Three lower bounds compared for a linear-plus-quartic potential in three dimensions

A particle in three dimensions has H = −∇² + V with V = r⁴/4 + r (ħ²/2m = 1). E₀ is its lowest energy with angular momentum ℓ = 1. Bound E₀ by a solvable potential, by a factorization and by Temple's inequality.

Bounds are rounded outwards (lower ones down, upper ones up), and energy variances are rounded up. Gaps, percentages and ratios of misses come from the rounded numbers as printed.

Writing ψ = rYf(r), with Y a spherical harmonic, makes f a radial function in 5 dimensions, with ∇²f = f″ + 4f′/r and weight r⁴.

The harmonic potential V₀ = 25r²/16 has levels eₙ = (5/4)(4n + 5). Since
  V − V₀ + 4/5 = r⁴/4 − 25r²/16 + r + 4/5 = (r − 8/5)²(r²/4 + 4r/5 + 119/400) + (3/50)(r − 4/5)² ≥ 0
min–max gives E₀ ≥ 25/4 − 4/5 = 109/20.

For real W(r), integrating ‖f′ + Wf‖² by parts gives H = A†A + U, with A = d/dr + W and U = V + div W − W², where div W = W′ + 4W/r (it is enough to treat f that vanish near r = 0). As A†A ≥ 0, E₀ ≥ inf U, and a number lies under U if the difference can be written with no negative term. With W = br² + a, U = (1/4 − b²)r⁴ − 2abr² + (6b + 1)r − a² + 4a/r, and inf U is largest near a = 0.796 and b = 0.491. For W = 12r²/25 + 4/5,
  div W = 72r/25 + 16/(5r) and W² = 144r⁴/625 + 96r²/125 + 16/25
  U = 49r⁴/2500 − 96r²/125 + 97r/25 − 16/25 + 16/(5r)
  r(U − 67/12) = 49r⁵/2500 − 96r³/125 + 97r²/25 − 1867r/300 + 16/5 = (r − 5/4)²[(r − 3)²(49r/2500 + 601/3750) + 593r/7500 + 757/1250] + 19r⁴/3000 + 567r³/40000 ≥ 0
so E₀ ≥ 67/12 > 5.58.

Let E₁ be the next level in this sector. The harmonic potential V₀ = 9r²/4 has levels eₙ = (3/2)(4n + 5). Since
  V − V₀ + 3 = r⁴/4 − 9r²/4 + r + 3 = (r − 2)²(r²/4 + r + 3/4) ≥ 0
min–max gives E₁ ≥ 27/2 − 3 = 21/2. If E₁ ≥ ρ, then (H − E₀)(H − ρ) ≥ 0, so a state of mean energy η < ρ and variance σ² gives Temple's bounds η − σ²/(ρ − η) ≤ E₀ ≤ η.

For f = φ = r^(3/2) e^(−3r), (H + 9)f = (r⁴/4 + r + 21/r − 27/(4r²))φ. Averaging over the normalized φ², ⟨rⁿ⁺¹⟩/⟨rⁿ⟩ = (n + 8)/6, so ⟨1/r⁴⟩ = 54/35, ⟨1/r³⟩ = 36/35, ⟨1/r²⟩ = 6/7, ⟨1/r⟩ = 6/7, ⟨r⟩ = 4/3, ⟨r²⟩ = 2, ⟨r³⟩ = 10/3, ⟨r⁴⟩ = 55/9, ⟨r⁵⟩ = 110/9 and ⟨r⁸⟩ = 25025/162. Then
  (f, (H + 9)f) = ⟨r⁴/4 + r + 21/r − 27/(4r²)⟩ = 55/36 + 4/3 + 18 − 81/14 = 3799/252
  ‖(H + 9)f‖² = ⟨r⁸/16 + r⁵/2 + 21r³/2 − 19r²/8 + 42 − 27/(2r) + 441/r² − 567/(2r³) + 729/(16r⁴)⟩ = 25025/2592 + 55/9 + 35 − 19/4 + 42 − 81/7 + 378 − 1458/5 + 19683/280 = 604301/2592
so η = −9 + 3799/252 = 1531/252 and σ² = 604301/2592 − (3799/252)² < 5.88. Thus E₀ ≥ 1531/252 − 5.88/(21/2 − 1531/252) > 4.74.

So 5.58 ≤ E₀ ≤ 6.08, a gap of 8.6% of the height above the bottom of the well. Numerically (uncertified) E₀ ≈ 5.842. On the same scale the lower bounds 5.45, 5.58 and 4.74 miss it by 6.7%, 4.5% and 19%, and the upper by 4.1%. Here the factorization comes 0.392/0.262 ≈ 1.5 times closer than the solvable potential.